Exact dimer ground states of a spin-(½, ½, 5/2) chain with one dimer and a lone spin per cell

Each cell n ∈ ℤ has spins aₙ, bₙ and cₙ of lengths ½, ½ and 5/2 (ħ = 1), in that order. With Tₙ = aₙ + bₙ,

H = D + λV, D = Σₙ 0.5 Tₙ², V = Σₙ [cₙ·Tₙ − aₙ₊₁·Tₙ].

Singlets on these dimers have energy 0. Bracket the range −λ₋ ≤ λ ≤ λ₊ in which no state is lower.

Bounds are rounded outwards (lower ones down, upper ones up), but values after ≈ are rounded to the nearest. Percentages come from the printed bounds.

If C is a spin, or a sum of spins, outside a dimer of total spin T, and has length at most ℓ, then −r T²/2 ≤ C·T ≤ ℓ T²/2, with r = 1 for ℓ = ½ and ℓ + 1 otherwise, the triplet being the worst case. H ≥ 0 as long as each dimer's term in D pays for its terms in λV.

For λ > 0, the terms of V, grouped by dimer, obey cₙ·Tₙ − aₙ₊₁·Tₙ ≥ −(7/2 + 1/2) Tₙ²/2, so λ₊ ≥ 1/4.

Any state with ⟨λV⟩ < 0 wins once |λ| > ⟨D⟩/|⟨V⟩|. Trial states that gained little or nothing are left out. As a product state that repeats every cell, couple c₁ with a₁ + b₁ (spin 1) to total spin 3/2, pointing up, so that, for example, ⟨a₁·c₁⟩ = −7/4, ⟨cᶻ₁⟩ = 21/10 and ⟨aᶻ₁⟩ = −3/10. Per cell this has ⟨D⟩ = 1 and ⟨V⟩ = −92/25, so λ₊ ≤ 25/92 ≈ 0.2717. The best state of a finite run, with singlets and unpolarized lone spins elsewhere, gives λ₊ ≤ 0.2664 on a₁…c₂ (total spin 3), 0.2646 on a₁…b₃ (3) and 0.2620 on a₁…c₃ (9/2). Matrix-product states of bond dimension χ give λ₊ ≤ 0.9575/3.6829 ≤ 0.26 (χ = 4) and 0.8163/3.1789 ≤ 0.2568 (χ = 8). Sharing each term among its copies in a cluster, equally or optimally, gives these lower bounds on λ₊:

best cluster tried of each length | equal shares | optimized | short of 0.2568 by | time
a₁…a₂ | 0.2499 | 0.2499 | 2.7% | 0.02 s
c₁…a₃ | 0.2499 | 0.2499 | 2.7% | 0.03 s
a₁…c₂ | 0.2474 | 0.2549 | 0.74% | 0.06 s
a₁…a₃ | 0.2499 | 0.2549 | 0.74% | 0.1 s
c₁…a₄ | 0.2499 | 0.2549 | 0.74% | 1 s
a₁…c₃ | 0.2502 | 0.2556 | 0.47% | 7 s

So 0.2556 ≤ λ₊ ≤ 0.2568. The lower bound comes from the row a₁…c₃, and the upper from the state with χ = 8, by separate certificates that are not printed.

For λ < 0, the terms of −V, grouped by dimer, obey aₙ₊₁·Tₙ − cₙ·Tₙ ≥ −(1 + 5/2) Tₙ²/2, so λ₋ ≥ 2/7. H is also the sum of the translates of

0.5 T₁² + λ[c₁·T₁ − a₂·T₁],

which on a₁…a₂ first turns negative at |λ| = 0.3090 for total spin 3 and 0.5000 for 4 (and no sooner for any other), so λ₋ ≥ 0.309.

As a product state that repeats every two cells, couple a₂ + c₂ (spin 3) with b₁ to total spin 5/2, pointing down, so that ⟨b₁·a₂⟩ = −1/3, ⟨b₁·c₂⟩ = −5/3, ⟨aᶻ₂⟩ = −10/21, ⟨cᶻ₂⟩ = −50/21 and ⟨bᶻ₁⟩ = 5/14; point a₁, c₁ up and b₂ down. Per cell this has ⟨D⟩ = 23/24 and ⟨V⟩ = 79/28, so λ₋ ≤ 161/474 ≈ 0.3397. Finite runs give λ₋ ≤ 0.3374 on a₁…b₃ (total spin 3) and 0.3292 on a₁…c₃ (9/2). Matrix-product states give λ₋ ≤ 0.9646/3.0480 ≤ 0.3165 (χ = 4), 0.8788/2.8061 ≤ 0.3132 (χ = 8) and 0.8671/2.7724 ≤ 0.3128 (χ = 32). Clusters give these lower bounds on λ₋:

best cluster tried of each length | equal shares | optimized | short of 0.3128 by | time
a₁…a₂ | 0.3090 | 0.3090 | 1.2% | 0.02 s
c₁…a₃ | 0.3090 | 0.3090 | 1.2% | 0.03 s
b₁…a₃ | 0.3090 | 0.3090 | 1.2% | 0.05 s
a₁…a₃ | 0.3090 | 0.3101 | 0.86% | 0.08 s
c₁…a₄ | 0.3090 | 0.3101 | 0.86% | 1 s
a₁…c₃ | 0.299 | 0.3105 | 0.74% | 6 s

So 0.3105 ≤ λ₋ ≤ 0.3128. The lower bound comes from the row a₁…c₃, and the upper from the state with χ = 32, by separate certificates that are not printed.